Critical couplings of the well 1/(1 + r⁴), from Birman–Schwinger traces

In the continuum in three dimensions, H = −∇² − g v(r) (ħ = 1, mass ½), with v(r) = 1/(1 + r⁴). Bound states with ℓ = 3 appear at couplings g₁ < g₂ < …. Bound the first two from the sums Tₙ = Σⱼ gⱼ⁻ⁿ, then repeat for ℓ = 4 and for ℓ = 5.

Bounds are rounded outwards (lower ones down, upper ones up). Percentages come from the printed numbers.

At zero energy the radial function is r³f, with f″ + 8f′/r = −g v f and f(0) = 1. It decays when the Jost function D(g) = f(∞) vanishes. Expanding f = Σ(−g)ⁿfₙ gives f₀ = 1 and fₙ₊₁(r) = ∫₀^r s v(s) [1 − (s/r)⁷] fₙ(s) ds/7, and these nested integrals were enclosed with piecewise Taylor polynomials in 2.2 s. With D = Σ(−g)ⁿdₙ:

d₁ = ∫ r v dr/7 = π/28 ≈ 0.1121997
d₂ ≈ 0.005583512, d₃ ≈ 0.0001663401, d₄ ≈ 3.371234×10⁻⁶, d₅ ≈ 4.999965×10⁻⁸, d₆ ≈ 5.693144×10⁻¹⁰

Decimals are shown rounded, and later steps use unrounded values. D is the determinant Π(1 − g/gⱼ) of a positive kernel, so T₁ = d₁, T₂ = d₁T₁ − 2d₂, and so on by Newton's identities:

T₂ ≈ 0.012588781 − 0.011167023 ≈ 0.001421758
T₃ ≈ 0.00015952088 − 0.00062646853 + 0.00049902038 ≈ 0.00003207273
T₄ ≈ 3.5985519×10⁻⁶ − 7.9384025×10⁻⁶ + 0.0000186633186 − 0.0000134849366 ≈ 8.385314×10⁻⁷
T₅ ≈ 2.324661×10⁻⁸, T₆ ≈ 6.622775×10⁻¹⁰

Positivity means Tₙ^(−1/n) < g₁ < Tₙ₋₁/Tₙ. By Bonferroni's inequalities, the first zero of D cut off at order n is a lower bound for odd n and an upper one for even n. A validated node count gives 34.073 < g₁ < 34.074, and brackets give each printed bound's relative error, from the middle of that interval.

n | Tₙ^(−1/n) | Tₙ₋₁/Tₙ | zero at order n
1 | 8.9 (74%) | none | 8.9 (74%)
2 | 26.5 (22%) | 79.0 (132%) | none
3 | 31.4 (7.8%) | 44.4 (30%) | 15.2 (55%)
4 | 33.0 (3.2%) | 38.3 (12%) | none
5 | 33.63 (1.3%) | 36.1 (5.9%) | 21.7 (36%)
6 | 33.87 (0.60%) | 35.2 (3.3%) | none

Four traces also define a 2×2 Ritz problem, (T₁ − gT₂)(T₃ − gT₄) = (T₂ − gT₃)², or g² − 296.4820g + 9644.517 = 0. Its roots G₁ ≈ 37.1965 and G₂ ≈ 259.29 give g₁ ≤ 37.2, 1.4 times closer than T₃/T₄, and g₂ ≤ 260. Taking G₂⁻⁴ ≈ 2.21×10⁻¹⁰ out of T₄ raises that trace's bound from 33.0460 to g₁ ≥ 33.0482, which removes 0.21% of its error. Taking G₁⁻³ ≈ 0.000019431 out of T₃ gives g₂ ≥ 42.9, which is 29% below the node count's g₂ ≈ 60.031.

For ℓ = 4, the kernel is [1 − (s/r)⁹]/9:
d₁ = ∫ r v dr/9 = π/36 ≈ 0.08726646
d₂ ≈ 0.003470086, d₃ ≈ 0.00008444113, d₄ ≈ 1.423547×10⁻⁶
T₂ ≈ 0.0076154355 − 0.0069401712 ≈ 0.0006752643
T₃ ≈ 0.000058927926 − 0.000302822096 + 0.000253323390 ≈ 9.429220×10⁻⁶
T₄ ≈ 8.2285468×10⁻⁷ − 2.34322488×10⁻⁶ + 7.36887872×10⁻⁶ − 5.69418826×10⁻⁶ ≈ 1.543203×10⁻⁷
Then g² − 464.1352g + 23983.68 = 0, so 50.4 ≤ g₁ ≤ 59.3 and, from T₄, 60.8 ≤ g₂ ≤ 405.

For ℓ = 5, the kernel is [1 − (s/r)¹¹]/11:
d₁ = ∫ r v dr/11 = π/44 ≈ 0.07139983
d₂ ≈ 0.002363122, d₃ ≈ 0.00004856874, d₄ ≈ 7.003405×10⁻⁷
T₂ ≈ 0.005097936158 − 0.004726243709 ≈ 0.0003716924
T₃ ≈ 0.000026538779 − 0.000168726506 + 0.000145706221 ≈ 3.518494×10⁻⁶
T₄ ≈ 2.5121989×10⁻⁷ − 8.7835455×10⁻⁷ + 3.46779995×10⁻⁶ − 2.80136184×10⁻⁶ ≈ 3.930345×10⁻⁸
Then g² − 672.2590g + 50724.47 = 0, so 71.0 ≤ g₁ ≤ 86.7 and, from T₄, 82 ≤ g₂ ≤ 586.

In these two cases node counts give g₁ ≈ 52.875 and 75.684, and g₂ ≈ 84.475 and 112.93, so g₂/g₁ goes from 1.76 to 1.60 and 1.49. Bargmann's 1/T₁ now falls short of g₁ by 78% and 81%, and T₂^(−1/2) by 27% and 31%. These intervals don't order the second ℓ = 3 level and the first ℓ = 5 level, which the node count puts at g ≈ 60.031 and 75.684.